Raising a lower bound a few operators at a time: 7 electrons in 5 orbitals of AsS at 1.78 Å, with one electron removed

AsS, with its nuclei 1.78 Å apart along z. We keep 7 electrons in 5 localized ROHF/def2-SVP orbitals of the doublet, and freeze the other 42. Filled in the mean field: 1 = sp(S), 2 = πx(As–S), 3 = πy(As–S). Half filled: 4 = πx*(As–S). Empty: 5 = πy*(As–S).

Let a_p and b_p remove an up and a down electron from orbital p, and E_pq = a_p†a_q + b_p†b_q. Then H = Σ h_pq E_pq + ½ Σ (pq|rs) (E_pq E_rs − δ_qr E_ps) is defined by these rounded integrals, with h_pq = h_qp and (pq|rs) = (qp|rs) = (rs|pq). Any others are set to zero. That can drop small repulsion integrals. With that and the rounding, this H is only a model of the active space. Energies are in millihartree.
h11 = −2941, h22 = −2580, h33 = −2543, h44 = −1934, h55 = −2024, h24 = 261, h35 = 308
(11|11) = 567, (11|22) = 389, (11|33) = 372, (11|44) = 278, (11|55) = 302, (22|22) = 408, (22|33) = 364, (22|44) = 314, (22|55) = 309, (33|33) = 398, (33|44) = 294, (33|55) = 335, (44|44) = 334, (44|55) = 306, (55|55) = 343
(12|12) = 49, (13|13) = 42, (14|14) = 30, (15|15) = 36, (23|23) = 19, (24|24) = 70, (25|25) = 9, (34|34) = 8, (35|35) = 81, (45|45) = 16
(11|24) = −106, (11|35) = −113, (22|24) = −49, (22|35) = −47, (33|24) = −32, (33|35) = −46, (44|24) = 24, (44|35) = 17, (55|24) = 8, (55|35) = 11
(12|14) = −38, (13|15) = −38, (23|25) = −5, (23|34) = −3, (23|45) = 12, (24|35) = 58, (25|34) = 9, (25|45) = 2, (34|45) = 4

Here we take one electron away, and keep the same orbitals and geometry.

E₀ is the lowest energy of this finite-basis H for N↑ = 4 up and N↓ = 2 down electrons. Write u_p = a_p†a_p and d_p = b_p†b_p for the occupations. ⟨H⟩ is linear in the moments, the expectation values of normal-ordered products, which make up the reduced density matrices (RDMs). As H is real, we can take the state to be real, so that a product and its adjoint have the same moment. Minimizing ⟨H⟩ over all values of the moments that meet a chosen set of necessary conditions is a semidefinite program, and gives a lower bound (the variational 2-RDM method, or bootstrap).

The N-representability conditions that we impose are:
- Sum rules: ⟨(N↑ − 4)X⟩ = ⟨(N↓ − 2)X⟩ = 0, where X is 1, a_p†a_q or b_p†b_q.
- Box bounds: a product of occupations has a moment between 0 and 1, and any other moment is within ±0.5.
- ⟨A†A⟩ ≥ 0 for each single operator A that is a product of one or two creators or annihilators.
- The square O†O has ⟨O†O⟩ ≥ 0 for every real combination O of the operators in a chosen basis, so that their moment matrix ⟨A†B⟩ is positive semidefinite. It has a block for each way of changing N↑ and N↓: a†a (with b†b and 1), a†b, b†a, aa, ba, bb, a†a†, a†b†, b†b†, a, b, a† and b†. Complete blocks give the P (pair), Q (hole pair) and G (particle–hole) conditions.

This H is small enough to diagonalize, so we do that first. To make a trial state, we take the main kets of the exact lowest state, and optimize and round their amplitudes. This trial state, which we don't normalize, gives an upper bound. In its kets, pq creates the singlet pair a_p†b_q† + a_q†b_p†, pp creates a_p†b_p†, and a lone p creates a_p†.
ψ = 200|11 22 3 5⟩ + 196|11 33 2 4⟩ − 23|11 44 3 5⟩ − 22|11 55 2 4⟩ − 15|11 35 2 4⟩ − 4|22 44 3 5⟩ − 4|33 55 2 4⟩
Its energy is U ≈ −10354.912. The orbitals hold 2.00, 1.49, 1.47, 0.51 and 0.53 electrons. By the gap we mean U minus the lower bound, and by a gain or loss a rise or fall of the lower bound. We also solve with complete blocks beforehand, and use that bound and E₀ to judge our progress and decide when to stop.

We start with the operators that come nearest to annihilating ψ, those whose ⟨A†A⟩ in ψ is under 0.5 times its average over all states with this number and spin:
Block a†a: a1†a2, a1†a3, a1†a4, a1†a5, a2†a1, a2†a3, a2†a4, a2†a5, a3†a1, a3†a2, a3†a4, a3†a5, b1†b2, b1†b3, b1†b4, b1†b5, b2†b4, b2†b5, b3†b4, b3†b5, d4, b4†b5, b5†b4, d5
Block a†b: all but a4†b1, a4†b2, a5†b1 and a5†b3
Block b†a: b1†a1, b1†a2, b1†a3, b1†a4, b1†a5, b2†a5, b3†a4
Block aa: a5a4
Block ba: b4a1, b5a1, b4a2, b5a2, b4a3, b5a3, b2a4, b4a4, b5a4, b3a5, b4a5, b5a5
Block bb: all but b2b1 and b3b1
Block a†b†: all but a4†b3†, a4†b4†, a4†b5†, a5†b2†, a5†b4† and a5†b5†
Block b†b†: b1†b2†, b1†b3†, b1†b4†, b1†b5†, b2†b3†
Block b: b4, b5
Block a†: a1†, a2†, a3†
Block b†: b1†
The bound is then −10762.

At each step we look for single operators or small groups that would rule out the current minimizer, and shortlist them, mainly by cheap estimates that use ψ. We try each candidate by solving again, and keep the one that raises the bound most per operator. Those that we show or work through are picked afterwards: the winner, and a sample that favours large gains and violations. Choices are made before rounding, and ties or very near ties are broken arbitrarily. Gains, losses and computed bounds follow from the rounded gaps, so a very small gain or loss shows as zero. Moments, matrix entries, weights and other diagnostics are each rounded from unrounded values, so they can disagree in the last digits, or show as zero when small. Numbers are computed in floating point unless they are called proved. Proved bounds are rounded outwards, and the windows between them come from the printed numbers. By the minimizer we mean the optimal moments, taken near their analytic centre if they aren't unique.

In tables, O combines the new operators, and perhaps some already in the basis, so that its square has a negative average at the minimizer.

Steps 1 to 3, showing only what we keep:
step | gap | add | O | ⟨O†O⟩ | in ψ | gain
1 | 407 | a5†b3 | a2†b2 + a5†b3 | −1.0 | 0.48 | 179
2 | 227.7 | a4†b2 | a2†b4 − a4†b2 | −1.0 | 0.39 | 111.3
3 | 116.4 | b1a1 | b5a5 + 0.4 b1a1 | −0.23 | 0.16 | 55.4

The dual solution is a certificate: it writes ⟨H⟩ as the bound plus nonnegative terms, such as weighted squares. A term's slack is its value in ψ, so the slacks add up to the gap and show where the bound, or ψ, falls short. In a tight certificate, an operator's square can therefore have a large weight only if the operator nearly annihilates ψ. A certificate's split into squares isn't unique, so squares that we quote in different places can come from different splits.

Step 4. The gap is 61.0. We try 29 candidates, and show 7.
Slack in each block or other part of the certificate, leaving out any that rounds to zero: box bounds 49, a†a 2, a†b 2, ba 8.
Terms with most slack, taking at most one from each block: 98(0.5 + ⟨a2†a3†a5a4⟩) has 49.
The off-diagonal moments that lower the minimizer's energy most, relative to ψ, are ⟨a2†a3†a5a4⟩ = −0.5 (0.00 in ψ; coefficient 98 in ⟨H⟩, counting every term with this moment), ⟨a1†b1†b5a5⟩ = −0.13 (−0.01 in ψ; coefficient 72 in ⟨H⟩), ⟨a1†b1†b4a4⟩ = −0.11 (−0.01 in ψ; coefficient 60 in ⟨H⟩) and ⟨a3†b3†b5a5⟩ = −0.081 (−0.054 in ψ; coefficient 162 in ⟨H⟩).
add | O | ⟨O†O⟩ | in ψ | gain
a4†a2 | a3†a5 + 0.6 a4†a2 | −0.40 | 0.19 | 41.0
a4†a3 | a2†a5 − 0.6 a4†a3 | −0.40 | 0.19 | 38.2
a5†a2 | a3†a4 − 0.6 a5†a2 | −0.41 | 0.18 | 40.7
a5†a3 | a2†a4 + 0.6 a5†a3 | −0.42 | 0.18 | 40.7
a5†b1 | a1†b5 − 0.3 a5†b1 | −0.035 | 0.038 | 2.5
a3a2 | a5a4 + 0.4 a3a2 | −0.21 | 0.17 | 25.0
a5†b5† | a1†b1† + 0.3 a5†b5† | −0.035 | 0.038 | 2.8
We keep a4†a2, which moves an electron from πx(As–S) to πx*(As–S). The new certificate has a4†a2 in the square of a3†a5 + 0.66 b2†b4 + 0.32 a4†a2 + 0.3 a2†a4 + …, with weight 153, and its cross terms with a4†a2 supply all of the coefficient 98 of ⟨a2†a3†a5a4⟩ in ⟨H⟩.

If a square averages to −v at the minimizer, forcing it up to zero should raise the bound by about kv²/2, where k is its stiffness. A new operator often gains more than that, since it allows other squares too. One extra solve gives the stiffness of every square: 1/k = gᵀ(∇²Φ)⁻¹g, where g is the gradient of that average with respect to the independent moments, and Φ = −μ Σ log det is the interior-point solver's barrier, summed over the blocks and scalar inequalities, at the central path's point with μ = gap/200. These estimates can be a poor guide, so we leave them out at steps where box bounds account for much of the gap.

Step 5. The gap is 19.99. We try 29 candidates, and show 11.
(a) The minimizer has ⟨a1†b1†b5a5⟩ = −0.176 (−0.01 in ψ; coefficient 72 in ⟨H⟩), ⟨u1⟩ = 0.999, ⟨u5⟩ = 0.57, ⟨d1⟩ = 0.999, ⟨d5⟩ = 0.04, ⟨u1d1⟩ = 0.999 and ⟨u5d5⟩ = 0.04. For O = a1†b1† + 0.4 a5†b5†,
⟨O†O⟩ = [1 − ⟨u1⟩ − ⟨d1⟩ + ⟨u1d1⟩] + 0.16[1 − ⟨u5⟩ − ⟨d5⟩ + ⟨u5d5⟩] + 0.8⟨a1†b1†b5a5⟩ = 0.001 + 0.069 − 0.141 = −0.071, against 0.069 in ψ.
Adding a5†b5† would give the enlarged matrix the lowest eigenvalue −0.084, whose eigenvector's square has stiffness 1100, which suggests a gain of 3.9. It gains 5.98.
(b) The minimizer has ⟨u1d5⟩ = 0.04 and ⟨u5d1⟩ = 0.57. For O = a1†b5 − 0.4 a5†b1,
⟨O†O⟩ = [⟨d5⟩ − ⟨u1d5⟩] + 0.16[⟨d1⟩ − ⟨u5d1⟩] + 0.8⟨a1†b1†b5a5⟩ = 0.000 + 0.069 − 0.141 = −0.072, against 0.070 in ψ.
Adding a5†b1 would give eigenvalue −0.069 and stiffness 1200, so we expect 2.9. It gains 5.72.
(c) The minimizer has ⟨a2†a3†a5a4⟩ = −0.14 (0.00 in ψ; coefficient 98 in ⟨H⟩). For A = a2†a3† and B = a4†a5†,
⟨A†A⟩ = 1 − ⟨u2⟩ − ⟨u3⟩ + ⟨u2u3⟩ = 0
⟨A†B⟩ = ⟨a2†a3†a5a4⟩ = −0.14, ⟨B†B⟩ = 1 − ⟨u4⟩ − ⟨u5⟩ + ⟨u4u5⟩ = 0
So O = A + B has ⟨O†O⟩ = −0.28, against 0 in ψ.
Adding a2†a3† and a4†a5† would give eigenvalue −0.14 and stiffness 960, so we expect 9.4. They gain 7.94.
Gains from other candidates: u2 → 0.61; u4 → 0.73; a5†a1 → 4.80; a5†a3 → 3.61; b5†b2 → 0.95; b5†b3 → 2.29; a4†b1 → 1.21; b5†a1 → 2.51.
We keep a5†b5†, which puts a pair into πy*(As–S).

Step 6. The gap is 14.01. We try 30 candidates, and show 7.
(a) The minimizer has ⟨a1†b1†b4a4⟩ = −0.144 (−0.01 in ψ; coefficient 60 in ⟨H⟩), ⟨u1⟩ = 0.999, ⟨u4⟩ = 0.45, ⟨d1⟩ = 0.999, ⟨d4⟩ = 0.02, ⟨u1d1⟩ = 0.999 and ⟨u4d4⟩ = 0.02. For O = a1†b1† + 0.2 a4†b4†,
⟨O†O⟩ = [1 − ⟨u1⟩ − ⟨d1⟩ + ⟨u1d1⟩] + 0.04[1 − ⟨u4⟩ − ⟨d4⟩ + ⟨u4d4⟩] + 0.4⟨a1†b1†b4a4⟩ = 0.001 + 0.022 − 0.058 = −0.035, against 0.016 in ψ.
Adding a4†b4† would give eigenvalue −0.041 and stiffness 3100, so we expect 2.6. It gains 5.25.
(b) The minimizer has ⟨a2†a3†a5a4⟩ = −0.129 (0.00 in ψ; coefficient 98 in ⟨H⟩), ⟨u2a3†a5⟩ = −0.09 (−0.03 in ψ; coefficient −84 in ⟨H⟩), ⟨u4⟩ = 0.446 (0.50 in ψ), ⟨u2⟩ = 0.992, ⟨u2u3⟩ = 0.95, ⟨u2u5⟩ = 0.59, ⟨u3u4⟩ = 0.408, ⟨a2†a4⟩ = −0.013 and ⟨u3a2†a4⟩ = 0.021. For O = a3†a4 + 0.9 a3†a2 − 0.5 a5†a2,
⟨O†O⟩ = [⟨u4⟩ − ⟨u3u4⟩] + 0.81[⟨u2⟩ − ⟨u2u3⟩] + 0.25[⟨u2⟩ − ⟨u2u5⟩] + 1.8[⟨a2†a4⟩ − ⟨u3a2†a4⟩] + ⟨a2†a3†a5a4⟩ + 0.9⟨u2a3†a5⟩ = 0.038 + 0.034 + 0.101 − 0.061 − 0.129 − 0.081 = −0.098, against 0.11 in ψ.
Adding a5†a2 would give eigenvalue −0.053 and stiffness 940, so we expect 1.3. It gains 2.54.
Gains from other candidates: u3, a5†a3 and u5 → 2.21; a4†a1 → 3.25; b4†b1 → 3.05; a4†b1 → 4.83; a2†a3† and a4†a5† → 4.79.
We keep a4†b4†, which puts a pair into πx*(As–S).

Step 7. The gap is 8.76. We try 31 candidates, and show 10.
Slack by part: a†a 6.3, a†b 2.0, a†b† 0.5.
Terms with most slack: the square of a3†a5 + 0.96 b2†b4 + 0.31 a4†a2 + 0.29 a2†a4 + … with weight 156 has 4.6; the square of a3†b5 + 0.62 a3†b3 − 0.55 a2†b4 − 0.52 a1†b1 + … with weight 105 has 1.8.
(a) The minimizer has ⟨a2†a3†a5a4⟩ = −0.15 (0.00 in ψ; coefficient 98 in ⟨H⟩), ⟨u2⟩ = 1.00, ⟨u3⟩ = 0.96, ⟨u4⟩ = 0.47, ⟨u5⟩ = 0.58, ⟨u2u3⟩ = 0.96 and ⟨u4u5⟩ = 0.05. For O = a2†a3† + a4†a5†,
⟨O†O⟩ = [1 − ⟨u2⟩ − ⟨u3⟩ + ⟨u2u3⟩] + [1 − ⟨u4⟩ − ⟨u5⟩ + ⟨u4u5⟩] + 2⟨a2†a3†a5a4⟩ = 0.00 + 0.00 − 0.30 = −0.30, against 0 in ψ.
Adding a2†a3† and a4†a5† would give eigenvalue −0.15 and stiffness 770, so we expect 8.7. They gain 6.54.
(b) The minimizer has ⟨u4⟩ = 0.467 (0.499 in ψ), ⟨u2u4⟩ = 0.465 and ⟨u3u5⟩ = 0.54. For O = a2†a4 + 0.3 a5†a3,
⟨O†O⟩ = [⟨u4⟩ − ⟨u2u4⟩] + 0.09[⟨u3⟩ − ⟨u3u5⟩] + 0.6⟨a2†a3†a5a4⟩ = 0.002 + 0.038 − 0.090 = −0.050, against 0.050 in ψ.
Adding a5†a3 would give eigenvalue −0.050 and stiffness 1500, so we expect 1.9. It gains 3.97.
(c) The minimizer has ⟨a2†a3†a5a4⟩ = −0.15 (0.00 in ψ; coefficient 98 in ⟨H⟩) and ⟨u3u5⟩ = 0.536 (0.508 in ψ). For A = a3†a5, B = a4†a2 and C = b5†b3,
⟨A†A⟩ = ⟨u5⟩ − ⟨u3u5⟩ = 0.0430
⟨A†B⟩ = ⟨a2†a3†a5a4⟩ = −0.1450, ⟨B†B⟩ = ⟨u2⟩ − ⟨u2u4⟩ = 0.533
⟨A†C⟩ = ⟨a3†b3†b5a5⟩ = −0.058, ⟨B†C⟩ = ⟨a2†b5†b3a4⟩ = 0, ⟨C†C⟩ = ⟨d3⟩ − ⟨d3d5⟩ = 0.45
So O = A + 0.3B + 0.13C has ⟨O†O⟩ = −0.0035, against 0.048 in ψ.
Adding b5†b3 would give eigenvalue −0.0053 and stiffness 24000, so we expect 0.34. It gains 0.80.
Gains from other candidates: a4†a3 → 3.69; a5†a2 → 3.20; a5†a4 → 1.05; b3†b2 → 0.99; a3a2, a5a2 and a4a3 → 0.29; a2†a3† and a3†a4† → 2.26; a2†a5† and a4†a5† → 2.38.
We keep a5†a3, which moves an electron from πy(As–S) to πy*(As–S). To see why b3†b5 and a5†a3 go together, note that b3†b5|11 55 2 4⟩ = a5†a3|11 33 2 4⟩. These kets have amplitudes −22 and 196 in ψ, so they cancel in b3†b5 + 0.11 a5†a3. Its square averages to 0.0029 in ψ, against 0.0089 for b3†b5 alone. The new certificate has a5†a3 in the square of b3†b5 + 0.95 a2†a4 + 0.2 a5†a3 − 0.11 d5 + …, with weight 113, and its cross terms with a5†a3 supply 43 of the coefficient 98 of ⟨a2†a3†a5a4⟩ in ⟨H⟩.

Step 8. The gap is 4.79. We try 31 candidates.
Slack by part: box bounds 0.02, single operators 0.02, a†a 3.98, a†b 0.30, bb 0.03, a†b† 0.44.
Terms with most slack: the square of b2†b4 + a2†a4 + 0.78 a3†a5 + 0.55 b3†b5 + … with weight 96 has 2.1.
As a check, we then solve for each operator not yet in block a†a, with these gains: the constant → 0.34; u1 → 0.29; u2 → 0.27; u3 → 0.20; a4†a1 → 0.02; a4†a3 → 0.12; u4 → 1.40; a4†a5 → 0.02; a5†a1 → 0.02; a5†a2 → 0.46; a5†a4 → 0.21; u5 → 0.05; d1 → 0.33; b2†b1 → 0.01; d2 → 0.02; b2†b3 → 0.01; b3†b1 → 0.01; b3†b2 → 0.14; d3 → 1.07; b4†b1 → 0.04; b4†b2 → 0.81; b4†b3 → 0.60; b5†b1 → 0.06; b5†b2 → 0.18; b5†b3 → 0.42.
And for each not yet in block a†b: a4†b1 → 0.15; a5†b1 → 0.24.
And for each not yet in block ba: b2a1 → 0.00; b3a1 → 0.00; b1a2 → 0.00; b2a2 → 0.00; b3a2 → 0.00; b1a3 → 0.00; b2a3 → 0.00; b3a3 → 0.03; b1a4 → 0.00; b3a4 → 0.00; b1a5 → 0.00; b2a5 → 0.00.
The best of these is also the best of our candidates. We keep u4, which counts the up electrons in πx*(As–S).

Step 9. The gap is 3.39. We try 31 candidates, and show 8.
Slack by part: box bounds 0.03, single operators 0.03, a†a 2.77, a†b 0.16, bb 0.03, a†b† 0.37.
(a) The minimizer has ⟨u1d5⟩ = 0.0119 (0.0089 in ψ) and ⟨a1†b1†b5a5⟩ = −0.026 (−0.010 in ψ; coefficient 72 in ⟨H⟩). For A = a1†b5 and B = a5†b1,
⟨A†A⟩ = ⟨d5⟩ − ⟨u1d5⟩ = 0.0005
⟨A†B⟩ = −⟨a1†b1†b5a5⟩ = 0.026, ⟨B†B⟩ = ⟨d1⟩ − ⟨u5d1⟩ = 0.49
So O = A − 0.05B has ⟨O†O⟩ = −0.00088, against 0.00043 in ψ.
Adding a5†b1 would give eigenvalue −0.0013 and stiffness 160000, so we expect 0.14. It gains 0.29.
(b) The minimizer has ⟨a2†a3†a5a4⟩ = −0.04 (0.00 in ψ; coefficient 98 in ⟨H⟩). For A = a2†a3† and B = a4†a5†,
⟨A†A⟩ = 1 − ⟨u2⟩ − ⟨u3⟩ + ⟨u2u3⟩ = 0
⟨A†B⟩ = ⟨a2†a3†a5a4⟩ = −0.038, ⟨B†B⟩ = 1 − ⟨u4⟩ − ⟨u5⟩ + ⟨u4u5⟩ = 0
So O = A + B has ⟨O†O⟩ = −0.076, against 0 in ψ.
Adding a2†a3† and a4†a5† would give eigenvalue −0.038 and stiffness 2400, so we expect 1.7. They gain 1.57.
(c) The minimizer has ⟨a2†a3†a5a4⟩ = −0.04 (0.00 in ψ; coefficient 98 in ⟨H⟩) and ⟨u5⟩ = 0.5134 (0.5164 in ψ). For A = a3†a5, B = b5†b3, C = a4†a2 and D = u4,
⟨A†A⟩ = ⟨u5⟩ − ⟨u3u5⟩ = 0.0115
⟨A†B⟩ = ⟨a3†b3†b5a5⟩ = −0.0616, ⟨B†B⟩ = ⟨d3⟩ − ⟨d3d5⟩ = 0.49
⟨A†C⟩ = ⟨a2†a3†a5a4⟩ = −0.038, ⟨B†C⟩ = ⟨a2†b5†b3a4⟩ = 0.00, ⟨C†C⟩ = ⟨u2⟩ − ⟨u2u4⟩ = 0.49
⟨A†D⟩ = ⟨u4a3†a5⟩ = −0.039, ⟨B†D⟩ = ⟨u4b3†b5⟩ = −0.03, ⟨C†D⟩ = ⟨a2†a4⟩ = 0.00, ⟨D†D⟩ = ⟨u4⟩ = 0.51
So O = A + 0.1B + 0.08C + 0.08D has ⟨O†O⟩ = −0.0023, against 0.0036 in ψ.
Adding b5†b3 would give eigenvalue −0.0042 and stiffness 63000, so we expect 0.56. It gains 0.91.
Gains from other candidates: u3, u5 and b4†b2 → 2.06; b4†b3 → 0.39; b2a2 and b3a3 → 0.02; a2†a5† and a4†a5† → 0.55; a3†a4† and a4†a5† → 0.69.
We keep b5†b3, which moves an electron from πy(As–S) to πy*(As–S). Note that a3†a5|11 55 2 4⟩ = b5†b3|11 33 2 4⟩. These kets have amplitudes −22 and 196 in ψ, so they cancel in a3†a5 + 0.11 b5†b3. Its square averages to 0.0029 in ψ, against 0.0089 for a3†a5 alone. The new certificate has b5†b3 in the square of a3†a5 + 0.82 b2†b4 + 0.36 b3†b5 + 0.11 b5†b3 + …, with weight 181, and its cross terms with b5†b3 supply 39 of the coefficient 162 of ⟨a3†b3†b5a5⟩ in ⟨H⟩.

Step 10. The gap is 2.484. We try 32 candidates, and show 10.
(a) The minimizer has ⟨u2u5⟩ = 0.528 (0.510 in ψ) and ⟨u2a3†a5⟩ = −0.020 (−0.033 in ψ; coefficient −84 in ⟨H⟩). For A = a2†a5, B = a2†a3 and C = b4†b3,
⟨A†A⟩ = ⟨u5⟩ − ⟨u2u5⟩ = 0.0078
⟨A†B⟩ = ⟨a3†a5⟩ − ⟨u2a3†a5⟩ = −0.0074, ⟨B†B⟩ = ⟨u3⟩ − ⟨u2u3⟩ = 0.008
⟨A†C⟩ = ⟨a2†b3†b4a5⟩ = −0.058, ⟨B†C⟩ = ⟨a2†b3†b4a3⟩ = −0.004, ⟨C†C⟩ = ⟨d3⟩ − ⟨d3d4⟩ = 0.47
So O = A + 0.6B + 0.1C has ⟨O†O⟩ = −0.0056, against 0.0020 in ψ.
Adding b4†b3 would give eigenvalue −0.0054 and stiffness 68000, so we expect 1.0. It gains 0.366.
(b) The minimizer has ⟨u4⟩ = 0.486 (0.499 in ψ) and ⟨a2†a3†a5a4⟩ = −0.034 (0.000 in ψ; coefficient 98 in ⟨H⟩). For A = a2†a4, B = b3†b5, C = a5†a3 and D = b4†b2,
⟨A†A⟩ = ⟨u4⟩ − ⟨u2u4⟩ = 0.0078
⟨A†B⟩ = ⟨a2†b5†b3a4⟩ = 0.0007, ⟨B†B⟩ = ⟨d5⟩ − ⟨d3d5⟩ = 0.010
⟨A†C⟩ = ⟨a2†a3†a5a4⟩ = −0.034, ⟨B†C⟩ = ⟨a3†b3†b5a5⟩ = −0.049, ⟨C†C⟩ = ⟨u3⟩ − ⟨u3u5⟩ = 0.46
⟨A†D⟩ = ⟨a2†b2†b4a4⟩ = −0.061, ⟨B†D⟩ = ⟨b2†b3†b5b4⟩ = 0.000, ⟨C†D⟩ = ⟨a3†b4†b2a5⟩ = 0.00, ⟨D†D⟩ = ⟨d2⟩ − ⟨d2d4⟩ = 0.52
So O = A + 0.4B + 0.1C + 0.1D has ⟨O†O⟩ = −0.0032, against 0.0021 in ψ.
Adding b4†b2 would give eigenvalue −0.0035 and stiffness 110000, so we expect 0.67. It gains 0.680.
Gains from other candidates: u1 and u5 → 1.245; u3, u5 and b4†b2 → 1.688; a5†a2 → 0.225; d3 → 0.270; a5†b1 → 0.225; b2a2 and b3a3 → 0.027; a2†a3† and a4†a5† → 1.218; a2†a5† and a4†a5† → 0.692.
We keep b4†b2, which moves an electron from πx(As–S) to πx*(As–S). Note that a2†a4|11 44 3 5⟩ = b4†b2|11 22 3 5⟩. These kets have amplitudes −23 and 200 in ψ, so they cancel in a2†a4 + 0.12 b4†b2. Its square averages to 0.000013 in ψ, against 0.0066 for a2†a4 alone. The new certificate has b4†b2 in the square of a2†a4 + 0.89 b3†b5 + 0.28 a3†a5 + 0.11 b4†b2 + …, with weight 151, and its cross terms with b4†b2 supply 32 of the coefficient 140 of ⟨a2†b2†b4a4⟩ in ⟨H⟩.

Step 11. The gap is 1.804. We try 31 candidates, and show 7.
add | lowest eigenvector of the enlarged matrix | eigenvalue −v | eigenvector's square in ψ | k | kv²/2 | gain
u1, u5 | 0.6 a2†a4 + 0.4 a3†a5 + 0.4 u4 − 0.3 u1 + … | −0.0078 | 0.0019 | 28000 | 0.85 | 1.265
a5†a1 | 0.8 b1†b5 + 0.6 b1†b3 − 0.1 a3†a1 + 0.05 a5†a1 + … | −0.00091 | 0.00024 | 90000 | 0.037 | 0.043
b4†b3 | 0.7 a2†a5 + 0.6 a2†a3 + 0.3 b4†b5 + 0.1 b4†b3 + … | −0.0044 | 0.00051 | 72000 | 0.70 | 0.287
a5†b1 | 0.9 a1†b5 + 0.4 a1†b3 + 0.1 a3†b1 − 0.05 a5†b1 | −0.0011 | 0.00034 | 200000 | 0.12 | 0.252
b2a2, b3a3 | 0.8 b5a5 + 0.5 b4a4 + 0.4 b3a5 + 0.1 b5a3 + … | −0.00057 | 0.00033 | 190000 | 0.031 | 0.033
a2†a3†, a4†a5† | 0.7 a2†a3† + 0.7 a4†a5† | −0.027 | 0 | 1600 | 0.58 | 0.629
a2†a5†, a4†a5† | 0.7 a2†a5† + 0.7 a4†a5† | −0.011 | 0 | 11000 | 0.67 | 0.636
We keep u1 and u5. The new certificate has u1 in the square of a2†a4 + 0.88 a3†a5 + 0.82 b3†b5 − 0.26 u1 + …, with weight 131.

Step 12. The gap is 0.539. We try 27 candidates, and show 8.
(a) The minimizer has ⟨u1d5⟩ = 0.0096 (0.0089 in ψ) and ⟨a1†b1†b5a5⟩ = −0.016 (−0.010 in ψ; coefficient 72 in ⟨H⟩). For A = a1†b5 and B = a5†b1,
⟨A†A⟩ = ⟨d5⟩ − ⟨u1d5⟩ = 0.00014
⟨A†B⟩ = −⟨a1†b1†b5a5⟩ = 0.0156, ⟨B†B⟩ = ⟨d1⟩ − ⟨u5d1⟩ = 0.48
So O = A − 0.03B has ⟨O†O⟩ = −0.00036, against 0.000047 in ψ.
Adding a5†b1 would give eigenvalue −0.00050 and stiffness 750000, so we expect 0.094. It gains 0.123.
(b) The minimizer has ⟨a2†a4†a5a3⟩ = −0.006 (0.000 in ψ; coefficient 6 in ⟨H⟩). For A = a2†a5, B = a3†a4 and C = b4†b3,
⟨A†A⟩ = ⟨u5⟩ − ⟨u2u5⟩ = 0.0069
⟨A†B⟩ = −⟨a2†a4†a5a3⟩ = 0.0062, ⟨B†B⟩ = ⟨u4⟩ − ⟨u3u4⟩ = 0.009
⟨A†C⟩ = ⟨a2†b3†b4a5⟩ = −0.052, ⟨B†C⟩ = ⟨a3†b3†b4a4⟩ = 0.000, ⟨C†C⟩ = ⟨d3⟩ − ⟨d3d4⟩ = 0.48
So O = A − 0.6B + 0.1C has ⟨O†O⟩ = −0.0029, against 0.0034 in ψ.
Adding b4†b3 would give eigenvalue −0.0033 and stiffness 13000, so we expect 0.071. It gains 0.026.
(c) The minimizer has ⟨a2†a3†a5a4⟩ = −0.017 (0.000 in ψ; coefficient 98 in ⟨H⟩), ⟨u2⟩ = 0.993, ⟨u3⟩ = 0.991, ⟨u4⟩ = 0.500, ⟨u5⟩ = 0.517, ⟨u2u3⟩ = 0.984 and ⟨u4u5⟩ = 0.017. For O = a2†a3† + a4†a5†,
⟨O†O⟩ = [1 − ⟨u2⟩ − ⟨u3⟩ + ⟨u2u3⟩] + [1 − ⟨u4⟩ − ⟨u5⟩ + ⟨u4u5⟩] + 2⟨a2†a3†a5a4⟩ = 0.000 + 0.000 − 0.034 = −0.034, against 0 in ψ.
Adding a2†a3† and a4†a5† would give eigenvalue −0.017 and stiffness 1600, so we expect 0.23. They gain 0.230.
Gains from other candidates: a4†a1 → 0.011; a5†a4 → 0.005; b3†b2, b4†b3 and b5†b2 → 0.038; b2a2 → 0.002; b2a2 and b3a3 → 0.024.
We keep a5†b1, which moves an electron from sp(S) to πy*(As–S) and flips its spin. Note that a1†b5|33 55 2 4⟩ = −a5†b1|11 33 2 4⟩. These kets have amplitudes −4 and 196 in ψ, so they cancel in a1†b5 − 0.02 a5†b1. Its square averages to 0.0000012 in ψ, against 0.00020 for a1†b5 alone. The new certificate has a5†b1 in the square of a1†b5 + 0.31 a1†b3 + 0.05 a3†b1 − 0.03 a5†b1, with weight 324, and its cross terms with a5†b1 supply 17 of the coefficient 72 of ⟨a1†b1†b5a5⟩ in ⟨H⟩.

Step 13. The gap is 0.416. We try 25 candidates, and show 7.
Slack by part: box bounds 0.022, single operators 0.022, a†a 0.236, a†b 0.080, bb 0.023, a†b† 0.033.
add | eigenvector | −v | in ψ | k | kv²/2 | gain
1 | 0.6 a3†a5 + 0.4 u1 + 0.3 b2†b4 − 0.5 + … | −0.00037 | 0.00026 | 98000 | 0.007 | 0.008
u2 | 0.7 a3†a5 − 0.4 u2 + 0.4 u1 − 0.3 d4 + … | −0.0010 | 0.00045 | 15000 | 0.008 | 0.011
b4†b3 | 0.8 a2†a5 − 0.4 a3†a4 + 0.3 a2†a3 + 0.1 b4†b3 + … | −0.0032 | 0.0019 | 16000 | 0.082 | 0.025
b5†b2 | 0.7 a3†a4 − 0.6 a2†a5 + 0.2 b4†b5 + 0.08 b5†b2 + … | −0.0023 | 0.0035 | 19000 | 0.050 | 0.016
a4†b1 | a1†b4 + 0.07 a1†b2 − 0.03 a4†b1 + … | −0.00041 | 0.000038 | 950000 | 0.080 | 0.094
a2†a3†, a4†a5† | 0.7 a2†a3† + 0.7 a4†a5† | −0.016 | 0 | 1600 | 0.20 | 0.235
a2†a4†, a3†a5† | 0.7 a2†a4† + 0.7 a3†a5† | −0.0065 | 0 | 12000 | 0.25 | 0.039
We keep a2†a3† and a4†a5†. The new certificate has a2†a3† in the square of a2†a3† + 0.27 a4†a5†, with weight 178, and its cross terms with a2†a3† supply all of the coefficient 98 of ⟨a2†a3†a5a4⟩ in ⟨H⟩.

With 15 operators added, the bound is −10355.093 and the gap is 0.181. We stop here, because little is left to gain in this way.

Gains from completing one block: a†a → 0.109; a†b → 0.127; b†a → 0.000; aa → 0.000; ba → 0.051; bb → 0.000; a†a† → 0.057; a†b† → 0.000; b†b† → 0.000.
Completing every block, which gives all of P, Q and G, would leave a gap of 0.012. Adding the T1 and T2 conditions as well, ⟨O†O + OO†⟩ ≥ 0 for every cubic O, would leave 0.008.

The sum-of-squares certificate for the conditions that we chose, rounded to rational numbers and verified in exact arithmetic, proves E₀ ≥ −10355.094. These are some of its main squares:
weight | operator | slack
383 | a2†b4 − 0.26 a4†b4 + 0.2 a2†b2 − 0.09 a4†b2 + … | 0.001
357 | a3†b5 − 0.44 a5†b5 + 0.23 a3†b3 − 0.14 a5†b3 + … | 0.0002
249 | a3†a5 − 0.31 d5 + 0.29 b3†b5 + 0.22 u4 + … | 0.003
200 | a2†a4 + 0.39 b2†b4 + 0.15 u4 − 0.15 u1 + … | 0.002
160 | a5†b5 + 0.13 a3†b3 + 0.11 a5†b3 − 0.04 a4†b2 + … | 0.0003
40 | a2†b2 − 0.54 a3†b3 + 0.24 a5†b3 − 0.2 a4†b2 | 0.0001
Note that a2†b4|11 44 3 5⟩ = −a4†b2|11 22 3 5⟩. These kets have amplitudes −23 and 200 in ψ, so they cancel in a2†b4 − 0.12 a4†b2. Its square averages to 0.000013 in ψ, against 0.0066 for a2†b4 alone.

With the trial state, we have proved −10355.094 ≤ E₀ ≤ −10354.912, a window of 0.182. Our earlier diagonalization gave E₀ ≈ −10354.920, so the lower bound is off by 0.174 and the upper by 0.008.